Sharing the kinetic energy among the terms of the potential −2/r + r² in two dimensions

In the continuum in two dimensions, H = −∇² + V(r) (ħ = 1, mass ½), with V(r) = −2/r + r². Bound the lowest level E for |m| = 1, |m| = 2 and |m| = 4 by splitting H into two one-term problems. Errors, in brackets, are relative to the kinetic energy.

Bounds are rounded outwards (lower ones down, upper ones up), and the scaled levels ε are rounded down. Errors come from the printed numbers.

Give each term a share x of T = −∇². The lowest level of a sum is at least the sum of the lowest levels, which by scaling are 4ε/x for −2/r and √x ε for r². Each ε is the level for coefficients of unit size. It depends on λ, where the centrifugal term is (λ² − ¼)/r². For −1/r, ε = −1/(1 + 2λ)². For r², ε = 2 + 2λ. The best shares make ⟨T⟩ equal in the pieces' own ground states. Next, λ²/r² can have its own shares y, so that a piece's kinetic part is proportional to x(−d²/dr² − 1/(4r²)) + yλ²/r², and its own λ is λ√(y/x). The best y make the pieces agree on ⟨1/r²⟩ too. Moments are uncertified, as is a piece's slack, which is its energy in the true state minus its lowest level. Errors are measured from the middle of the true level's interval.

For |m| = 1, λ = 1, and the true level has 2.07925 < E < 2.07926, ⟨T⟩ ≈ 2.61 and ⟨1/r²⟩ ≈ 1.46. With ε = −1/9 and 4, equal shares give −0.889 + 2.828, or E ≥ 1.93 (5.7%), and ⟨T⟩ ≈ 1.78 and 2.83. Shares 0.413 and 0.587 give −1.0761 + 3.0646, or E ≥ 1.988 (3.5%), with ⟨T⟩ ≈ 2.61 and 2.61, and ⟨1/r²⟩ ≈ 1.74 and 1.31. With both kinds of share:
term | x | y | own λ | ε | level | ⟨1/r²⟩ | share of slack
−2/r | 0.23 | 0.539 | 1.5308 | −0.0606161 | −1.0542 | 1.47 | 76%
r² | 0.77 | 0.461 | 0.77376 | 3.54751 | 3.1129 | 1.47 | 24%
This sums to E ≥ 2.058 (0.81%), so y removes 77% of the error. The radial function r exp(−½(r/b)²) has ⟨H⟩ ≈ 2/b² − 1.77245/b + 2b². At b = 0.883 that is 2.5651 − 2.0073 + 1.5594, so E ≤ 2.118 (1.5%). The radial function r exp(−½(r/b)^1.6) has ⟨H⟩ ≈ 1.22732/b² − 1.434465/b + 3.32721b². At b = 0.686 that is 2.60801 − 2.09106 + 1.56577, so E ≤ 2.0828 (0.14%).

For |m| = 2, λ = 2, and the true level has 4.623267 < E < 4.623268, ⟨T⟩ ≈ 3.38 and ⟨1/r²⟩ ≈ 0.583. With ε = −0.04 and 6, equal shares give −0.320 + 4.243, or E ≥ 3.92 (21%), and ⟨T⟩ ≈ 0.640 and 4.24. Shares 0.217 and 0.783 give −0.7373 + 5.3092, or E ≥ 4.571 (1.5%), with ⟨T⟩ ≈ 3.40 and 3.39, and ⟨1/r²⟩ ≈ 0.680 and 0.565. With both kinds of share:
term | x | y | own λ | ε | level | ⟨1/r²⟩
−2/r | 0.084 | 0.269 | 3.5790 | −0.0150254 | −0.71550 | 0.583
r² | 0.916 | 0.731 | 1.7867 | 5.57331 | 5.33410 | 0.585
This sums to E ≥ 4.6186 (0.14%), so y removes 91% of the error. The radial function r² exp(−½(r/b)^1.8) has ⟨H⟩ ≈ 2.32856776/b² − 1.1847/b + 3.877437b². At b = 0.83 that is 3.380124 − 1.427349 + 2.671166, so E ≤ 4.62395 (0.020%).

For |m| = 4, λ = 4, and the true level has 9.017177 < E < 9.017178, ⟨T⟩ ≈ 5.26 and ⟨1/r²⟩ ≈ 0.265. With ε = −1/81 and 10, equal shares give −0.099 + 7.071, or E ≥ 6.97 (39%), and ⟨T⟩ ≈ 0.198 and 7.07. Shares 0.0969 and 0.9031 give −0.5096 + 9.5032, or E ≥ 8.993 (0.46%), with ⟨T⟩ ≈ 5.26 and 5.26, and ⟨1/r²⟩ ≈ 0.292 and 0.263. With both kinds of share:
term | x | y | own λ | ε | level | ⟨1/r²⟩
−2/r | 0.03 | 0.11 | 7.6594 | −0.00375511 | −0.50068133 | 0.267
r² | 0.97 | 0.89 | 3.8315 | 9.663 | 9.51695129 | 0.265
This sums to E ≥ 9.01626 (0.017%), so y removes 96% of the error. The radial function r⁴ exp(−½(r/b)^1.9) has ⟨H⟩ ≈ 4.332462/b² − 0.905517/b + 5.7731586b². At b = 0.908 that is 5.254883 − 0.997265 + 4.759761, so E ≤ 9.01738 (0.0038%).